Temple and Schur bounds for Ni₃Cu₂ as an edge-capped cubane

Sites 1, 2, 5 are Ni²⁺ (s = 1); sites 3, 4 are Cu²⁺ (s = 1/2). H = Σ J Sᵢ·Sⱼ over 8 bonds (model values, cm⁻¹):
J = 40 on 1–3, 1–4, 2–3, 2–4
J = −20 on 3–4
J = 12 on 1–2
J = 10 on 2–5
J = 8 on 1–5
Bound E(S), the lowest energy of total spin S, and find the ground state's spin.

Bounds are rounded outwards (lower ones down, upper ones up), and the squared elements w and the terms of Schur's sum are rounded up. Errors and differences come from the printed numbers.

With S(…) summing spins, H is H₀ = 12 S₁·S₂ − 20 S₃·S₄ + 40 S(1,2)·S(3,4) + 8 S(1,2,3,4)·S₅ plus V = 2 S₂·S₅ − 8 S₃·S₅ − 8 S₄·S₅. If S(1,2), S(3,4) and S(1,2,3,4) have spins a, b and c, H₀ has Kambe's levels ε = −14 a(a+1) − 30 b(b+1) + 16 c(c+1) + 4 S(S+1) − 17. Piece by piece,
  2 S₂·S₅ ≥ −2×1×(1 + 1) = −4
  −8 S₃·S₅ ≥ −8×(1/2)×1 = −4
  −8 S₄·S₅ ≥ −8×(1/2)×1 = −4
So V ≥ −4 − 4 − 4 = −12.

By Weyl, a sector's nth level is at least its nth ε − 12; ρ is this bound for n = 2. Its first Kambe state has ⟨H⟩ = η ≥ E, where each bond of V adds J × projection factors × the dot product of the groups it joins. V's squared elements w to other states follow from 6j symbols, and only nonzero ones are listed. Temple gives E ≥ η − Σw/(ρ − η) if η < ρ. The Schur complement gives E ≥ L if L < ρ and Σ w/(ε − 12 − L) ≤ η − L.

S = 0, 4 multiplets: (a, b, c) = (2, 1, 1) at ε = −129, (1, 1, 1) at −73, (0, 1, 1) at −45, (1, 0, 1) at −13.
  η = −129 + 2×(3/4)×(−2) − 8×(−1/4)×(−2) − 8×(−1/4)×(−2) = −140, and ρ = −85.
  To (1, 1, 1) at −73: w = 2²×5/12 < 1.667
  Temple: E ≥ −140 − 1.667/55 ≥ −140.0304.
  Schur: L = −140.0303 works, as 1.667/55.0303 ≤ 0.0303 ≤ 0.0303.

S = 1, 9 multiplets: (a, b, c) = (2, 1, 1) at ε = −121, (1, 1, 0) at −97, (1, 1, 1) at −65, (2, 1, 2) at −57, …
  η = −121 + 2×(3/4)×(−1) − 8×(−1/4)×(−1) − 8×(−1/4)×(−1) = −126.5, and ρ = −109.
  To (1, 1, 0) at −97: w = 2²×5/9 < 2.223
  To (1, 1, 1) at −65: w = 2²×5/48 < 0.4167
  To (2, 1, 2) at −57: w = (2 + 8 + 8)²×3/16 = 60.75
  To (1, 1, 2) at −1: w = 2²×1/144 < 0.02778
  Temple: E ≥ −126.5 − 63.41748/17.5 ≥ −130.1239.
  Schur: L = −127.6632 works, as 2.223/18.6632 + 0.4167/50.6632 + 60.75/58.6632 + 0.02778/114.6632 ≤ 0.11912 + 0.00823 + 1.03558 + 0.00025 = 1.16318 ≤ 1.1632.

Diagonalization certifies −140.0225303 ≤ E(0) ≤ −140.0225302. Errors from that upper end, relative to η − E ≈ −140 + 140.0225302 = 0.0225302, with Schur and Ritz keeping the lowest Kambe states exactly:
  Weyl: ≥ −141 (4338%)
  Temple: ≥ −140.0304 (35%)
  1 state: ≥ −140.0303 (34%), ≤ −140 (100%)
  2 states: ≥ −140.0225353 (0.023%), ≤ −140.022515 (0.067%)
Second-order perturbation theory, −140 − 1.667/56 ≈ −140.0298, is too low by 32% of η − E.

For other spins Weyl gives E(2) ≥ −117 from (2, 1, 1), E(3) ≥ −29 from (2, 1, 2), E(4) ≥ 99 from (2, 1, 3). So S = 0 is lowest, by between −127.6632 + 140.0225302 = 12.3593302 and −126.5 + 140.0225303 = 13.5225303 cm⁻¹.